An electron in an orthorhombic nanocrystal with 8 facets

In nm, the crystal is cut out by x ≤ 3, z ≤ 2 and y + z ≤ 4, with their images under all sign changes. Bound the lowest eigenvalue λ of the continuum −∇² with hard walls, and the confinement energy 38.1λ/m meV for an effective mass of m = 0.2 electron masses.

Bounds are rounded outwards (lower ones down, upper ones up). Gaps, percentages and energies in meV come from the printed bounds.

facet | copies | corners | area | distance from (0, 0, 0) | copies×area/distance
x = 3 | 2 | (3, −2, −2), (3, 2, −2), (3, 4, 0), (3, 2, 2), (3, −2, 2), (3, −4, 0) | 24 | 3 | 16
z = 2 | 2 | (−3, −2, 2), (3, −2, 2), (3, 2, 2), (−3, 2, 2) | 24 | 2 | 24
y + z = 4 | 4 | (−3, 4, 0), (−3, 2, 2), (3, 2, 2), (3, 4, 0) | 12√2 | 2√2 | 24

The volume is 48 + 32 + 64 = 144, and a ball of that volume has a lower level (Faber–Krahn), so λ ≥ 0.9335. A trial state that is constant on scaled copies of the surface gives λ ≤ π²Σ(area/distance)/(3×volume) ≈ π²×64.000/(3×144.00), at most 1.463.

The section at height z or −z has the area S = 48 − 12z for 0 ≤ z ≤ 2. By Faber–Krahn in the plane it costs at least V = (2.4048255…)²π/S, so the lowest level of −f″ + Vf is a lower bound. With each slab's least V, integrate −f″ + Vf = 1.05f downwards from f(2) = 0:

down to z | largest S | V ≥ | −f′/f
1.9 | 25.20 | 0.720 | 9.99
1.8 | 26.40 | 0.688 | 4.98
1.7 | 27.60 | 0.658 | 3.30
1.6 | 28.80 | 0.630 | 2.45
1.5 | 30.00 | 0.605 | 1.93
1.4 | 31.20 | 0.582 | 1.58
1.3 | 32.40 | 0.560 | 1.32
1.2 | 33.60 | 0.540 | 1.12
1.1 | 34.80 | 0.522 | 0.960
1 | 36.00 | 0.504 | 0.826
0.9 | 37.20 | 0.488 | 0.711
0.8 | 38.40 | 0.473 | 0.609
0.7 | 39.60 | 0.458 | 0.518
0.6 | 40.80 | 0.445 | 0.435
0.5 | 42.00 | 0.432 | 0.358
0.4 | 43.20 | 0.420 | 0.284
0.3 | 44.40 | 0.409 | 0.214
0.2 | 45.60 | 0.398 | 0.146
0.1 | 46.80 | 0.388 | 0.078
0 | 48.00 | 0.378 | 0.011

With no node and f still growing at the middle, λ ≥ 1.05. Among states even under x → −x, y → −y and z → −z, Liu's Crouzeix–Raviart bound (8125 faces) puts the first two levels above 1.09 and 2.7. Given the second, Lehmann–Goerisch turns each Ritz upper bound into a lower one, here with polynomials on 50 tetrahedra:

degree | functions | lower | upper | gap/upper | time
2 | 68 | 1.147 | 1.173 | 2.2% | 20 ms
3 | 227 | 1.15728 | 1.15810 | 0.071% | 40 ms
4 | 536 | 1.15759 | 1.15773 | 0.012% | 0.1 s
6 | 1804 | 1.157653 | 1.157672 | 0.0016% | 0.5 s

With 1.157653 ≤ λ ≤ 1.157672, the energy is 220.532 to 220.537 meV, of which Faber–Krahn proves 81% and the slices 91%. The lowest level that is odd under x → −x lies in [1.97996, 1.98023], by the same method, so it is 156.64 to 156.71 meV higher. The lowest level that is odd under y → −y lies in [1.92910, 1.92952], by the same method, so it is 146.95 to 147.05 meV higher. The lowest level that is odd under z → −z lies in [3.0787, 3.0805], by the same method, so it is 365.95 to 366.31 meV higher.